One electron on the bare nuclei of cytosine

The 13 nuclei of C₄H₅N₃O are fixed by this idealized Z-matrix, in bohr and degrees:
N1
C2 N1 2.6
C3 C2 2.8 N1 120
C4 C3 2.5 C2 116 N1 180
N5 C4 2.55 C3 120 C2 0
C6 N5 2.6 C4 124 C3 0
O7 C6 2.3 N5 119 C4 180
N8 C6 2.6 N5 118 C4 0
H9 N1 1.9 C2 117 C3 −35
H10 N1 1.9 C2 112 C3 −165
H11 C3 2.05 C2 120 N1 0
H12 C4 2.05 C3 123 C2 180
H13 N5 1.9 C4 122 C3 180
One nonrelativistic electron in ℝ³ has H = −½Δ − Σ Zᵢ/rᵢ in atomic units. We enclose the deepest levels of this ion, C₄H₅N₃O⁵⁷⁺.

Bounds are rounded outwards (lower ones down, upper ones up). Percentages come from the printed numbers.

Near a nucleus Z, the other 12 attract by Φ + U₁ + U₂ + …, where the multipole Uₗ has the angular mean square (Mₗrˡ)²/(2l+1), so M₁ is the field. Its 1s level should be near e = −Z²/2 − Φ. Distances are shown rounded, but all sums use them unrounded.
N1: Φ = 6/2.6 + 6/4.68 + 6/6.87 + 7/7.61 + 6/6.72 + 8/8.62 + 7/4.32 + 2×1/1.9 + 1/5.15 + 1/8.65 + 1/9.50 ≈ 10.293, so e ≈ −34.793. The fields, 0.89 from C2, 0.38 from N8, 0.28 from H9, 0.28 from H10 and 8 more, combine to M₁ = 1.74; M₂ = 0.461 and M₃ = 0.237.
C2: Φ = 7/2.6 + 6/2.8 + 6/4.50 + 7/5.01 + 6/4.36 + 8/6.49 + 7/2.47 + 1/3.85 + 1/3.75 + 1/4.22 + 1/6.43 + 1/6.91 ≈ 14.073, so e ≈ −32.073. The fields, 1.1 from N8, 1.0 from N1, 0.77 from C3, 0.32 from C6 and 8 more, combine to M₁ = 0.859; M₂ = 0.729 and M₃ = 0.347.
C3: Φ = 7/4.68 + 6/2.8 + 6/2.5 + 7/4.37 + 6/5.25 + 8/7.55 + 7/4.64 + 1/5.07 + 1/6.28 + 1/2.05 + 1/4.004 + 1/6.11 ≈ 12.609, so e ≈ −30.609. The fields, 0.96 from C4, 0.77 from C2, 0.37 from N5, 0.33 from N8 and 8 more, combine to M₁ = 1.68; M₂ = 0.562 and M₃ = 0.248.
C4: Φ = 7/6.87 + 6/4.50 + 6/2.5 + 7/2.55 + 6/4.55 + 8/6.59 + 7/5.25 + 1/7.47 + 1/8.23 + 1/4.02 + 1/2.05 + 1/3.90 ≈ 12.612, so e ≈ −30.612. The fields, 1.1 from N5, 0.96 from C3, 0.30 from C2, 0.29 from C6 and 8 more, combine to M₁ = 1.85; M₂ = 0.617 and M₃ = 0.306.
N5: Φ = 7/7.61 + 6/5.01 + 6/4.37 + 6/2.55 + 6/2.6 + 8/4.22 + 7/4.46 + 1/8.65 + 1/8.50 + 1/6.28 + 1/3.93 + 1/1.9 ≈ 12.786, so e ≈ −37.286. The fields, 0.92 from C4, 0.89 from C6, 0.45 from O7, 0.35 from N8 and 8 more, combine to M₁ = 1.59; M₂ = 0.631 and M₃ = 0.273.
C6: Φ = 7/6.72 + 6/4.36 + 6/5.25 + 6/4.55 + 2×7/2.6 + 8/2.3 + 1/8.12 + 1/7.06 + 1/7.30 + 1/6.34 + 1/3.79 ≈ 14.565, so e ≈ −32.565. The fields, 1.5 from O7, 1.0 from N5, 1.0 from N8, 0.32 from C2 and 8 more, combine to M₁ = 0.478; M₂ = 0.905 and M₃ = 0.467.
O7: Φ = 7/8.62 + 6/6.49 + 6/7.55 + 6/6.59 + 7/4.22 + 6/2.3 + 7/4.31 + 1/10.1 + 1/8.61 + 1/9.60 + 1/8.16 + 1/4.50 ≈ 9.995, so e ≈ −41.995. The fields, 1.1 from C6, 0.39 from N5, 0.38 from N8, 0.14 from C2 and 8 more, combine to M₁ = 2.31; M₂ = 0.661 and M₃ = 0.233.
N8: Φ = 7/4.32 + 6/2.47 + 6/4.64 + 6/5.25 + 7/4.46 + 6/2.6 + 8/4.31 + 1/5.90 + 1/4.48 + 1/6.45 + 1/7.29 + 1/6.11 ≈ 13.074, so e ≈ −37.574. The fields, 0.99 from C2, 0.89 from C6, 0.43 from O7, 0.38 from N1 and 8 more, combine to M₁ = 1.78; M₂ = 0.680 and M₃ = 0.252.

Cutting space into disjoint balls and their exterior, with Neumann conditions, lowers every level. For a nucleus alone in a ball of radius d, the slopes of hydrogen's regular s and p solutions at Zd give floors, in units of Z²: O (d = 0.7) has its first two levels above −0.503×64 and −0.181×64; N (d = 0.8) has its first two levels above −0.503×49 and −0.181×49; C (d = 0.8) has its first two levels above −0.509×36 and −0.193×36; H (d = 0.5) has no level under −3.056. In C6's ball the others attract by at most Σ Z/(distance − 0.8) ≈ 7/5.92 + 6/3.56 + 6/4.45 + 6/3.75 + 2×7/1.8 + 8/1.5 + 1/7.32 + 1/6.26 + 1/6.50 + 1/5.54 + 1/2.99, which rounds up to 19.9. The exterior's potential is harmonic, so it is lowest on some ball's surface. For each ball, here are that attraction, the floors under its first two levels, and the floor under the potential on its surface.
ball | others | first | second | surface
N1 | 13.3 | −38.0 | −22.2 | −22.1
C2 | 18.8 | −37.2 | −25.8 | −26.3
C3 | 16.4 | −34.8 | −23.4 | −23.9
C4 | 16.6 | −35.0 | −23.6 | −24.1
N5 | 16.9 | −41.6 | −25.8 | −25.7
C6 | 19.9 | −38.3 | −26.9 | −27.4
O7 | 12.3 | −44.5 | −23.9 | −23.8
N8 | 17.1 | −41.8 | −26.0 | −25.9
H13 (the worst H) | 15.3 | −18.4 | – | −17.3
So at most 8 levels lie under ρ = −27.4, set by C6's surface, and the ground energy is at least −44.5, against −1682 for the united atom.

With that count, Temple's lower bound lies about σ²/(−27.4 − e) under the energy of a trial function with variance σ². A plain 1s has σ² ≈ M₁²/Z² + 9M₂²/2Z⁴ + 45M₃²/Z⁶. The factor 1 + Σ Uₗ(1/(lZ²) + r/((l+1)Z)), over l ≤ L, cancels those multipoles and gains about 9M₁²/4Z⁴ + 15M₂²/2Z⁶ + 525M₃²/8Z⁸.
N1: σ² ≈ 1.74²/49 + 0.461²/534 + 0.237²/2614 ≈ 0.062, and with every remainder bounded it is at most 0.063, costing 0.063/7.39 = 0.0085. Polarizing gains 0.0028 + 1.4×10⁻⁵ + 6.4×10⁻⁷, and leaves σ² ≤ 0.00068, 0.00011, 7.2×10⁻⁵ for L = 1, 2, 3.
C2: σ² ≈ 0.859²/36 + 0.729²/288 + 0.347²/1037 ≈ 0.022, and with every remainder bounded it is at most 0.023, costing 0.023/4.67 = 0.0049. Polarizing gains 0.0013 + 8.5×10⁻⁵ + 4.7×10⁻⁶, and leaves σ² ≤ 0.0022, 0.00018, 3.8×10⁻⁵ for L = 1, 2, 3.
C3: σ² ≈ 1.68²/36 + 0.562²/288 + 0.248²/1037 ≈ 0.080, and with every remainder bounded it is at most 0.081, costing 0.081/3.21 = 0.025. Polarizing gains 0.0049 + 5.1×10⁻⁵ + 2.4×10⁻⁶, and leaves σ² ≤ 0.0016, 0.00030, 0.00022 for L = 1, 2, 3.
C4: σ² ≈ 1.85²/36 + 0.617²/288 + 0.306²/1037 ≈ 0.096, and with every remainder bounded it is at most 0.097, costing 0.097/3.21 = 0.030. Polarizing gains 0.0059 + 6.1×10⁻⁵ + 3.7×10⁻⁶, and leaves σ² ≤ 0.0020, 0.00044, 0.00031 for L = 1, 2, 3.
N5: σ² ≈ 1.59²/49 + 0.631²/534 + 0.273²/2614 ≈ 0.052, and with every remainder bounded it is at most 0.053, costing 0.053/9.89 = 0.0054. Polarizing gains 0.0024 + 2.5×10⁻⁵ + 8.5×10⁻⁷, and leaves σ² ≤ 0.00090, 8.4×10⁻⁵, 4.8×10⁻⁵ for L = 1, 2, 3.
C6: σ² ≈ 0.478²/36 + 0.905²/288 + 0.467²/1037 ≈ 0.0094, and with every remainder bounded it is at most 0.0097, costing 0.0097/5.17 = 0.0019. Polarizing gains 0.00040 + 0.00013 + 8.5×10⁻⁶, and leaves σ² ≤ 0.0033, 0.00027, 3.5×10⁻⁵ for L = 1, 2, 3.
O7: σ² ≈ 2.31²/64 + 0.661²/910 + 0.233²/5825 ≈ 0.084, and with every remainder bounded it is at most 0.084, costing 0.084/14.6 = 0.0058. Polarizing gains 0.0029 + 1.3×10⁻⁵ + 2.1×10⁻⁷, and leaves σ² ≤ 0.00079, 8.4×10⁻⁵, 6.9×10⁻⁵ for L = 1, 2, 3.
N8: σ² ≈ 1.78²/49 + 0.680²/534 + 0.252²/2614 ≈ 0.066, and with every remainder bounded it is at most 0.066, costing 0.066/10.2 = 0.0065. Polarizing gains 0.0030 + 2.9×10⁻⁵ + 7.2×10⁻⁷, and leaves σ² ≤ 0.00097, 0.00011, 7.1×10⁻⁵ for L = 1, 2, 3.

Lehmann's method treats the 8 functions together: if (H−λ)(H−ρ) is negative on the span of m of them, m levels lie between λ and ρ. Terms between sites are bounded by Cauchy–Schwarz. This and Ritz's upper bounds take 1.2 s of interval arithmetic. The table has each level's enclosure without polarization, its widths before rounding as L grows, and the best enclosure.
level | near | L=0 | widths at L=1, 2, 3 | best | width/Φ
1 | O7 | [−42.0009, −41.9951] | 5×10⁻⁵, 5×10⁻⁶, 4×10⁻⁶ | [−41.998061, −41.998056] | 5×10⁻⁵%
2 | N8 | [−37.5801, −37.5735] | 9×10⁻⁵, 1×10⁻⁵, 6×10⁻⁶ | [−37.576609, −37.576602] | 5×10⁻⁵%
3 | N5 | [−37.2919, −37.2864] | 9×10⁻⁵, 8×10⁻⁶, 4×10⁻⁶ | [−37.288897, −37.288891] | 5×10⁻⁵%
4 | N1 | [−34.8017, −34.7931] | 9×10⁻⁵, 1×10⁻⁵, 9×10⁻⁶ | [−34.796043, −34.796034] | 9×10⁻⁵%
5 | C6 | [−32.5669, −32.5649] | 0.0006, 5×10⁻⁵, 8×10⁻⁶ | [−32.565528, −32.565519] | 6×10⁻⁵%
6 | C2 | [−32.0781, −32.0731] | 0.0005, 4×10⁻⁵, 9×10⁻⁶ | [−32.074532, −32.074522] | 7×10⁻⁵%
7 | C4 | [−30.643, −30.612] | 0.001, 0.0007, 0.0007 | [−30.6188, −30.6180] | 0.006%
8 | C3 | [−30.635, −30.608] | 0.001, 0.0006, 0.0006 | [−30.6145, −30.6138] | 0.006%

The N levels spread over at least 2.78, from N8 up to N1. The C levels spread over at least 1.95, from C6 up to C3. To more digits C4's e is in [−30.6120444, −30.6120443], so level 7 lies between 0.00595 and 0.00676 below it. The balls' −44.5 was 6.0% too low.